Building the Kantorovich potential of three atoms on 8 sites of a kagome lattice

A finite lattice model has three atoms, at most one per site. Along two unit vectors at 60°, the sites are A (2,0), B (0,1), C (2,1), D (3,1), E (0,2), F (2,2), G (0,3), H (1,3):

     A
  B   C D
   E   F
    G H

The soft-core pair energy 200/(1 + r⁶/27) is rounded to w = 193, 100, 59, 15, 7 at squared distances r² = 1, 3, 4, 7, 9. The mean occupations are ρ = A 0.1, B 0.1, C 0.15, D 0.1, E 0.35, F 0.3, G 0.95, H 0.95. A plan is a mixture of configurations (lists of occupied sites) with these means, and V is the least mean repulsion of any plan. No quantum state with these occupations has less.

The pair energies are
    B   C   D   E   F   G   H
A 100 193 100  59  59  15  15
B      59   7 193  15  59  15
C         193 100 193  59 100
D              15 193  15  59
E                  59 193 100
F                     100 193
G                         193

Given any potential u on the sites, call a configuration's repulsion minus its sum of u its net energy. If c is the lowest of the 56 net energies, averaging gives V ≥ c + Σ u_i ρ_i. Start from the potential of ρ less the one unit of charge nearest the site (its own first), rounded: u = A 34, B 58, C 157, D 56, E 212, F 220, G 289, H 291. The lowest is BFG, with c = 174 − 58 − 220 − 289 = −393, so V ≥ −393 + 729.55 = 336.55.

If every lowest configuration has at most k atoms in a set S, but ρ(S) > k, raising u on S by δ gains δ(ρ(S) − k), until a fuller configuration ties. Each step scans many sets for an S with a large gain. It lists the configurations that are lowest, then one that ties with them soonest and its present net energy.
1. S = FGH has ρ = 2.2 but gets 2 from BFG. FGH has 3 there, at 486 − 220 − 289 − 291 = −314, so δ = 79. Now u = (34, 58, 157, 56, 212, 299, 368, 370), c = −551, V ≥ 352.35.
2. S = EGH has ρ = 2.25 but gets at most 2 from BFG, FGH. EGH has 3 there, at 486 − 212 − 368 − 370 = −464, so δ = 87. Now u = (34, 58, 157, 56, 299, 299, 455, 457), c = −725, V ≥ 374.1.
3. S = BD has ρ = 0.2 but gets none from EGH, FGH. BGH has 1 there, at 267 − 58 − 455 − 457 = −703, so δ = 22. Now u = (34, 80, 157, 78, 299, 299, 455, 457), c = −725, V ≥ 378.5.
4. S = ABCDEF has ρ = 1.1 but gets 1 from BGH, EGH, FGH. EFH has 2 there, at 352 − 299 − 299 − 457 = −703, so δ = 22. Now u = (56, 102, 179, 100, 321, 321, 455, 457), c = −747, V ≥ 380.7.
5. S = C has ρ = 0.15 but gets none from BGH, EFH, EGH, FGH. CGH has 1 there, at 352 − 179 − 455 − 457 = −739, so δ = 8. Now u = (56, 102, 187, 100, 321, 321, 455, 457), c = −747, V ≥ 381.9.
6. S = AD has ρ = 0.2 but gets none from BGH, CGH, EFH, EGH, FGH. AGH has 1 there, at 223 − 56 − 455 − 457 = −745, so δ = 2. Now u = (58, 102, 187, 102, 321, 321, 455, 457), c = −747, V ≥ 382.3.
7. S = ABCDEFG has ρ = 2.05 but gets 2 from AGH, BGH, CGH, DGH, EFH, EGH, FGH. EFG has 3 there, at 352 − 321 − 321 − 455 = −745, so δ = 2. Now u = (60, 104, 189, 104, 323, 323, 457, 457), c = −751, V ≥ 382.4.

The lowest configurations can now be mixed into ρ, and such a plan attains the bound:
probability | configuration | repulsion | sum of u
0.25 | EGH | 193 + 100 + 193 = 486 | 1237
0.2 | FGH | 100 + 193 + 193 = 486 | 1237
0.15 | CGH | 59 + 100 + 193 = 352 | 1103
0.1 | AGH | 15 + 15 + 193 = 223 | 974
0.1 | BGH | 59 + 15 + 193 = 267 | 1018
0.1 | DGH | 15 + 59 + 193 = 267 | 1018
0.05 | EFG | 59 + 193 + 100 = 352 | 1103
0.05 | EFH | 59 + 100 + 193 = 352 | 1103
Hence V = 0.25·486 + 0.2·486 + 0.15·352 + 0.1·223 + 0.1·267 + 0.1·267 + 0.05·352 + 0.05·352 = 382.4, which is 58.51 below the mean field, Σ_{i<j} w_ij ρ_i ρ_j ≈ 440.91. Relative to that 58.51, the gap was 78% initially, 14% after step 2, 2.9% after step 4 and 0.17% after step 6.